Is there a bond in the 2pσ state of NeH¹⁰⁺?

An electron in ℝ³ has H = −½Δ − 10/r_A − 1/r_B in atomic units, with A and B fixed R apart. In ξ = (r_A+r_B)/R and η = (r_B−r_A)/R, the level that becomes 2p in the united atom, 2pσ, has axial angular momentum m = 0, no node in ξ and one node in η. With its energy E(R), does W = E + 10/R have a well, or dip under its limit at infinite R?

Bounds are rounded outwards (lower ones down, upper ones up), with distances after "good to" rounded up. The percentage and the limit on t come from the printed numbers, and are rounded down.

1sσ and 2pσ never cross, so at large R they end at −50 (n = 1 on A) and −25/2 (n = 2 on A), 2pσ with parabolic numbers n₁ = 0, n₂ = 1. There W ≈ −25/2 + 9/R − 3/(10R²) − 3/(50R³) (uncertified), which repels at long range through the charges 1 and 9 of the fragments.

With E = −2p²/R², 2r_Ar_B(H−E) is the sum of X = −∂(ξ²−1)∂ + p²(ξ²−1) − 11Rξ on ξ > 1 and Y = −∂(1−η²)∂ + p²(1−η²) − 9Rη on |η| < 1. X's lowest eigenvalue α and Y's second β grow with p and cancel at the level, so 2pσ lies above a trial energy exactly when α + β > 0 there. On Laguerre and Legendre series, X and Y are diagonal plus a sum of squares. Dropping the squares beyond a cut gives exact floors under α and β, and zeroing the coefficients beyond it gives ceilings. At R = 8, cuts at N Laguerre and L Legendre terms give:
N | L | W ≥ | W ≤ | above −25/2?
2 | 9 | −37.31 | −8.27 | undecided
2 | 11 | −14.88 | −10.02 | undecided
2 | 13 | −13.07 | −10.98 | undecided
2 | 15 | −11.67 | −11.30 | yes
2 | 17 | −11.42 | −11.37 | yes
2 | 19 | −11.39 | −11.37 | yes

By the virial theorem the product RE falls as R grows, with slope −⟨−½Δ⟩. So a floor under E at R keeps W ≥ −25/2 inwards as far as (RE + 10)/(−25/2). From R = 8:
E(8) ≥ −12.7, so RW ≥ 8×(−12.7) + 10 = −91.6, good to 7.33.
E(7.33) ≥ −12.7, so RW ≥ 7.33×(−12.7) + 10 = −83.091, good to 6.65.
E(6.65) ≥ −12.7, so RW ≥ 6.65×(−12.7) + 10 = −74.455, good to 5.96.
E(5.96) ≥ −12.7, so RW ≥ 5.96×(−12.7) + 10 = −65.692, good to 5.26.
E(5.26) ≥ −12.8, so RW ≥ 5.26×(−12.8) + 10 = −57.328, good to 4.59.
E(4.59) ≥ −12.8, so RW ≥ 4.59×(−12.8) + 10 = −48.752, good to 3.91.
E(3.91) ≥ −12.8, so RW ≥ 3.91×(−12.8) + 10 = −40.048, good to 3.21.
E(3.21) ≥ −12.9, so RW ≥ 3.21×(−12.9) + 10 = −31.409, good to 2.52.
E(2.52) ≥ −13, so RW ≥ 2.52×(−13) + 10 = −22.76, good to 1.83.
E(1.83) ≥ −13.2, so RW ≥ 1.83×(−13.2) + 10 = −14.156, good to 1.14.
E(1.14) ≥ −13.7, so RW ≥ 1.14×(−13.7) + 10 = −5.618, good to 0.45.
E(0.45) ≥ −15.5, so RW ≥ 0.45×(−15.5) + 10 = 3.025, which isn't negative.
These 12 steps (0.1 s) prove W ≥ −25/2 for all R ≤ 8. They exclude neither a well above −25/2 nor one beyond 8. The 9/R alone would allow steps of 9/(25/2) ≈ 0.72; the first is 0.67, and the shortest but the last 0.67.

At R = 8, E ≤ −12.629 lies at least 0.129 under −25/2, which is at least 10.3% of the repulsion 10/8. Multiplying both charges by t and dividing R by t multiplies E by t² and the repulsion by t³, so 2pσ would dip under its limit for t < 0.103.